Delsarte–Yudin bounds for 15 axes on ℝP⁵ with the flat-topped repulsion exp(−(r/0.8)³)

N = 15 undirected axes in ℝ⁶ act as classical particles. Two at an angle θ have the distance r = sin θ. The energy E sums exp(−(r/0.8)³) over all 105 pairs, and E₀ is its minimum. Particles may coincide.

Bounds, including those on the energy's second difference in N, are rounded outwards (lower ones down, upper ones up). Gaps and the slack on the trial come from the printed bounds.

Write exp(−(r/0.8)³) as f(t), with t = cos²θ. The zonal polynomials of ℝP⁵ are P₁ = (6t − 1)/5, P₂ = (80t² − 48t + 3)/35, P₃ = (112t³ − 120t² + 30t − 1)/21, P₄ = (2304t⁴ − 3584t³ + 1680t² − 240t + 5)/165, P₅ = (5632t⁵ − 11520t⁴ + 8064t³ − 2240t² + 210t − 3)/143, … By the addition theorem, each structure factor S_k = 1 + (2/15) Σ_pairs P_k(t) is a sum of squares. For h = Σ c_k P_k,
E = 112.5 c₀ − 7.5 h(1) + Σ_pairs (f − h) + 7.5 Σ_(k≥1) c_k S_k,
so E₀ ≥ 112.5 c₀ − 7.5 h(1) if h ≤ f and c₁, c₂, … ≥ 0. Numerically f = 0.248 + 0.641 P₁ + 0.246 P₂ − 0.0538 P₃ − 0.0552 P₄ − 0.0161 P₅ − 0.00377 P₆ + … The negative P₃ term rules out h = f.

Linear programs find h, and interval arithmetic proves h ≤ f. The dual optimum (uncertified) gives a particle w partners at each contact point t, and its first negative S_k shows the least degree worth trying next.
degree | t (w) with w ≥ 0.01 | f(t) | lower bound | next S_k ≤ −0.002 (k ≤ 14) | seconds
1 | 0.107 (14) | 0.192 | 20.2097 | – | 0.07

The best of 300 descents has, numerically, the same distances around every particle. Its pairs lie at t = 0.075 (×45), 0.132 (×60), where f = 0.1760, 0.2059 (at the unrounded t). Its S_k start 0.0056, 0.53, 1.6, 0.58, 1.2, 0.99. Its verified energy gives 20.2097 ≤ E₀ ≤ 20.2767. Random positions average 26.015, so the correlation energy (the amount that the upper bound saves) is 5.738. Relative to the correlation energy, the gap is 1.2% at degree 1.

A short certificate is exactly
h = 0.22418 + 0.444 P₁,
with h ≤ f proved on 9 subintervals. It has h(1) = 0.66818 against f(1) = 1, so E₀ ≥ 20.2089. Its slack on the trial is 0.0678. From unrounded values, S₁ supplies 27.6% of that. The table shares out the rest, assigning the trial's pairs to the nearest local minimum of f − h.
t | P₁ | f | h | pairs | share of slack
0.107 | −0.072 | 0.19240 | 0.19239 | 105 | 72.4%
1 | 1 | 1.00000 | 0.66818 | 0 | 0%

The same h gives E₀ ≥ 0.11209N² − 0.33409N for every N.
N | lower | upper
13 | 14.6000 | 14.6770
14 | 17.292 | 17.398
15 | 20.2089 | 20.2767
16 | 23.34960 | 23.35172
17 | 26.7144 | 26.8016
With the best bounds for 15, this puts E₀(16) − 2E₀(15) + E₀(14) between 0.08 and 0.34.